Relaxation rate of a birth–death process with cooperatively repressed production

A count n = 0, 1, 2, … rises by one at rate b(n) = 100/(n² + 4) (cooperatively repressed production) and falls by one at rate d(n) = n + 0.5n²/(n² + 25) (decay + sigmoidal predation). Bound the generator's gap Δ, with no cut-off on n.

Bounds are rounded outwards (lower ones down, upper ones up), and the constant B in Hardy's inequality is rounded up. Percentages come from the printed bounds.

For any observable f, the differences f(n+1) − f(n) decay under a tridiagonal matrix whose row n is −d(n), a(n) = b(n) + d(n+1), −b(n+1). Constants drop out, so its lowest level is Δ. A positive trial vector with successive ratios v(n) gives Chen's Barta-type bound Δ ≥ inf κ(n), κ = a(n) − d(n)/v(n−1) − b(n+1)v(n).
With v = 1, κ = (2n⁸ + 8n⁷ + 128n⁶ + 806n⁵ + 3615n⁴ + 25696n³ + 45365n² + 283600n + 156500)/[2(n² + 25)(n² + 2n + 26)(n² + 4)(n² + 2n + 5)], and runs 313/52, 8.55, 5.87, 3.76, 2.61, 1.99, …. Its infimum is the limit n → ∞, so Δ ≥ 1.
With v = 7/6, κ runs 2.69, 6.61, 4.88, 3.37, 2.63, 2.33, 2.23, 2.25, 2.31, …. Its least value is at n = 6, so Δ ≥ 2.23.

From π(n+1)/π(n) = b(n)/d(n+1), the equilibrium π runs 0.00017, 0.0042, 0.040, 0.161, 0.294, 0.280, 0.154, 0.052, 0.012, …, with median 5. Hardy's inequality gives Δ ≥ 1/(4B), where B is the largest product of a tail's probability and the resistance Σ1/(πb) between it and the median. From the unrounded π, the largest on each side are 0.500 × 0.679 for n ≤ 4 and 0.0663 × 3.64 for n ≥ 7. So Δ ≥ 1/(4 × 0.34) ≥ 0.735.

To force κ ≥ x, take p(n) = b(n+1)v(n) from the pivots p(n) = a(n) − x − b(n)d(n)/p(n−1). Long values of b, d and a are shown to five digits, but used unrounded:
n | b | d | a | p at x = 2.62, rounded down | at 2.64, up
0 | 25 | 0 | 1353/52 | 23.3 | 23.4
1 | 20 | 53/52 | 640/29 | 18.5 | 18.6
2 | 12.5 | 60/29 | 1063/68 | 11.6 | 11.7
3 | 100/13 | 213/68 | 6336/533 | 7.19 | 7.19
4 | 5 | 172/41 | 10.25 | 4.71 | 4.7
5 | 100/29 | 5.25 | 9.7434 | 3.27 | 3.26
6 | 2.5 | 384/61 | 1455/148 | 2.39 | 2.37
7 | 100/53 | 1085/148 | 10.246 | 1.83 | 1.77
8 | 25/17 | 744/89 | 10.853 | 1.51 | 1.27
9 | 20/17 | 1989/212 | 984/85 | – | 0.246
10 | 25/26 | 10.4 | 12.376 | – | −30.9
As p(8) ≥ (5/4)b(9), continue with v = 5/4. Then κ(9 + j) − 2.62 is at least a ratio of polynomials with no negative coefficient, so Δ ≥ 2.62. The pivot −30.9 shows that a finite block has a level at or below 2.64, so Δ ≤ 2.64.

The same two tests, with x optimized:
pivots kept | tail v | Δ ≥ | Δ ≤ | width over the best upper bound | seconds
2 | 4/3 | 2.47 | 19.2 | 636% | 0.5
4 | 4/3 | 2.47 | 7.79 | 202% | 0.6
6 | 4/3 | 2.594 | 3.70 | 42% | 0.5
7 | 9/7 | 2.618 | 3.03 | 16% | 0.5
9 | 11/9 | 2.62835 | 2.655 | 1.0% | 0.6
11 | 7/6 | 2.62892 | 2.62937 | 0.017% | 0.5
13 | 8/7 | 2.62892 | 2.62893 | <0.001% | 0.5

So 2.62892 ≤ Δ ≤ 2.62893, a width of under 0.001% of the upper bound. Hardy reaches 28% of that bound, and v = 7/6 reaches 85%. The test function n has ⟨b⟩/Var n ≈ 4.77/1.67, about 1.09 times that bound (uncertified).